Seven quantum particles joined as a network of 12 bonds: bounds from springs

Seven distinguishable particles of mass 1 move in the two-dimensional continuum at zero total momentum. They are bonded along 12, 14, 15, 24, 25, 34, 35, 36, 37, 47, 56, 67, and H = Σpᵢ²/2mᵢ + Σ_bonds v(r), with ħ = 1. Bound the ground-state energy E for v = −1/r and v = r⁴.

Bounds are rounded outwards (lower ones down, upper ones up), and the constants in their formulas in the safe direction; error margins can move even an exact value by one in its last digit. Percentages come from the printed numbers.

If the kinetic energy is at least Σap², with each p conjugate to its bond, then E is at least the sum of the lowest levels e(a) of ap² + v. The naive split divides each particle's 1/2m equally among its bonds. Any springs kr²/2 on the bonds give a split that wastes nothing: if their ground state has ⟨r²⟩ = D on a bond, then a = kD²/2 and p = Σₗ⟨rₗ·r⟩pₗ/⟨r²⟩ (optimized Hall–Post). In the tables D, a and e are rounded down in turn, and sums count each bond of a row. For k = 1 the normal modes' z = ω² solve (z − 3)(z − 4)(z − 5)(z − 6)(z² − 6z + 7) = 0, and are 1.59, 3, 4, 4.41, 5, 6, so Σω = ΣD ≈ 11.78.
bonds | naive a | D | a
12 | 1/6 + 1/6 = 1/3 | 0.99999 | 0.49999
14, 15, 24, 25 | 1/6 + 1/8 = 7/24 | 0.98734 | 0.48742
34, 35 | 1/8 + 1/8 = 1/4 | 0.94147 | 0.44318
36, 37 | 1/8 + 1/6 = 7/24 | 0.95910 | 0.45993
47, 56 | 1/8 + 1/6 = 7/24 | 1.00138 | 0.50138
67 | 1/6 + 1/6 = 1/3 | 1.02456 | 0.52486

For v = −1/r, scaling gives e(a) = −1/a. The best springs obey k ∝ 1/D^(3/2), solved by iteration (0.06 s) and rounded.
bond | naive e | e at k = 1 | tuned k | D | a | e
12 | −3.000 | −2.001 | 0.85 | 1.0752 | 0.4913 | −2.036
14 (×4) | −3.429 | −2.052 | 0.88 | 1.0497 | 0.4848 | −2.063
34 (×2) | −4.000 | −2.257 | 1 | 0.9643 | 0.4649 | −2.152
36 (×2) | −3.429 | −2.175 | 0.95 | 0.9970 | 0.4721 | −2.119
47 (×2) | −3.429 | −1.995 | 0.87 | 1.0590 | 0.4878 | −2.051
67 | −3.000 | −1.906 | 0.82 | 1.1008 | 0.4968 | −2.013
Summing over bonds gives E ≥ −41.432 (naive), −24.969 (k = 1) and −24.945 (tuned k). Parabolas α + 1.24 kr²/2 that touch v lie above it, so envelope theory gives Σα + Σω ≤ −18.680 + 11.178 × √1.24, and E ≤ −6.232. A Gaussian with variances sD has ⟨H⟩ ≤ 2.7945/s − 14.794/√s, so E ≤ −19.579 at s = 0.143. Write it as exp(−ρ²/4s). Any function of this hyperradius ρ sees at most −0.93150∇² − 47.965/ρ in 12 dimensions, the operator that reproduces those terms, so E ≤ −20.411.
Thus −24.945 ≤ E ≤ −20.411. Relative to the best upper bound, the three splits fall short by 103%, 22% and 22%, and the envelope misses by 69%. Tuning the springs closes under 1% of the gap left at k = 1.

For v = r⁴, scaling gives e(a) ≥ 2.34482 a^(2/3). The best springs obey k ∝ D, solved by iteration (0.06 s) and rounded.
bond | naive e | e at k = 1 | tuned k | D | a | e
12 | 1.127 | 1.47712 | 0.98 | 1.01273 | 0.50255 | 1.48216
14 (×4) | 1.031 | 1.45226 | 0.97 | 1.00312 | 0.48803 | 1.45347
34 (×2) | 0.930 | 1.36300 | 0.93 | 0.96759 | 0.43534 | 1.34687
36 (×2) | 1.031 | 1.39713 | 0.95 | 0.97979 | 0.45599 | 1.38914
47 (×2) | 1.031 | 1.47986 | 0.98 | 1.01672 | 0.50652 | 1.48995
67 | 1.127 | 1.52570 | 1 | 1.03396 | 0.53453 | 1.54439
Summing over bonds gives E ≥ 12.362 (naive), 17.29184 (k = 1) and 17.29235 (tuned k). Parabolas α + 2.58 kr²/2 that touch v lie below it, so envelope theory gives Σα + Σω ≥ −4.651 + 11.572 × √2.58, and E ≥ 13.936. A Gaussian with variances sD has ⟨H⟩ ≤ 2.8932/s + 95.838 s², so E ≤ 17.561 at s = 0.247. Functions of its hyperradius see at most −0.96440∇² + 0.57047 ρ⁴ in 12 dimensions, so E ≤ 17.479.
Thus 17.29235 ≤ E ≤ 17.479. Relative to the best upper bound, the three splits fall short by 29%, 1.1% and 1.1%, and the envelope misses by 20%. Tuning the springs closes under 1% of the gap left at k = 1.